Building the Kantorovich potential of four electrons on 8 sites of a square lattice

A finite lattice model has four electrons, at most one per site. The sites are A (0,0), B (0,1), C (1,1), D (2,1), E (3,1), F (0,2), G (1,2), H (2,2):

  A
  B C D E
  F G H

The Coulomb pair energy 100/r is rounded to w = 100, 71, 50, 45, 35, 33, 32 at squared distances r² = 1, 2, 4, 5, 8, 9, 10. The mean occupations are ρ = A 0.6, B 0.4, C 0.4, D 0.2, E 0.2, F 0.6, G 0.8, H 0.8. A plan is a mixture of configurations (lists of occupied sites) with these means, and V is the least mean repulsion of any plan. No quantum state with these occupations has less.

The pair energies are
    B   C   D   E   F   G   H
A 100  71  45  32  50  45  35
B     100  50  33 100  71  45
C         100  50  71 100  71
D             100  45  71 100
E                  32  45  71
F                     100  50
G                         100

Given any potential u on the sites, call a configuration's repulsion minus its sum of u its net energy. If c is the lowest of the 70 net energies, averaging gives V ≥ c + Σ u_i ρ_i. Start from the Hartree potential Σ_{j≠i} w_ij ρ_j, rounded: u = A 178, B 269, C 292, D 271, E 184, F 234, G 259, H 212. The lowest is BDEG, with c = 370 − 269 − 271 − 184 − 259 = −613, so V ≥ −613 + 939.4 = 326.4.

If every lowest configuration has at most k electrons in a set S, but ρ(S) > k, raising u on S by δ gains δ(ρ(S) − k), until a fuller configuration ties. Each step scans many sets for an S with a large gain. It lists the configurations that are lowest, then one that ties with them soonest and its present net energy.
1. S = AEFGH has ρ = 3 but gets 2 from BDEG. ADFG has 3 there, at 356 − 178 − 271 − 234 − 259 = −586, so δ = 27. Now u = (205, 269, 292, 271, 211, 261, 286, 239), c = −667, V ≥ 353.4.
2. S = GH has ρ = 1.6 but gets 1 from ADFG, BDEG. BEGH has 2 there, at 365 − 269 − 211 − 286 − 239 = −640, so δ = 27. Now u = (205, 269, 292, 271, 211, 261, 313, 266), c = −694, V ≥ 369.6.
3. S = ABCFGH has ρ = 3.6 but gets at most 3 from ADFG, BDEG, BEGH. ACFH has 4 there, at 348 − 205 − 292 − 261 − 266 = −676, so δ = 18. Now u = (223, 287, 310, 271, 211, 279, 331, 284), c = −748, V ≥ 380.4.
4. S = CDGH has ρ = 2.2 but gets 2 from ACFH, ADFG, BEGH. BDGH has 3 there, at 437 − 287 − 271 − 331 − 284 = −736, so δ = 12. Now u = (223, 287, 322, 283, 211, 279, 343, 296), c = −772, V ≥ 382.8.
5. S = FGH has ρ = 2.2 but gets 2 from ACFH, ADFG, BDGH, BEGH. AFGH has 3 there, at 380 − 223 − 279 − 343 − 296 = −761, so δ = 11. Now u = (223, 287, 322, 283, 211, 290, 354, 307), c = −794, V ≥ 385.
6. S = BCFG has ρ = 2.2 but gets 2 from ACFH, ADFG, AFGH, BDGH, BEGH. BCGH has 3 there, at 487 − 287 − 322 − 354 − 307 = −783, so δ = 11. Now u = (223, 298, 333, 283, 211, 301, 365, 307), c = −816, V ≥ 387.2.

The lowest configurations can now be mixed into ρ, and such a plan attains the bound:
probability | configuration | repulsion | sum of u
0.2 | ACFH | 71 + 50 + 35 + 71 + 71 + 50 = 348 | 1164
0.2 | ADFG | 45 + 50 + 45 + 45 + 71 + 100 = 356 | 1172
0.2 | AFGH | 50 + 45 + 35 + 100 + 50 + 100 = 380 | 1196
0.2 | BCGH | 100 + 71 + 45 + 100 + 71 + 100 = 487 | 1303
0.2 | BEGH | 33 + 71 + 45 + 45 + 71 + 100 = 365 | 1181
Hence V = 0.2·348 + 0.2·356 + 0.2·380 + 0.2·487 + 0.2·365 = 387.2, which is 82.16 below the mean field, Σ_{i<j} w_ij ρ_i ρ_j = 469.36. Relative to that 82.16, the gap was 74% initially, 41% after step 1, 8.3% after step 3 and 2.7% after step 5.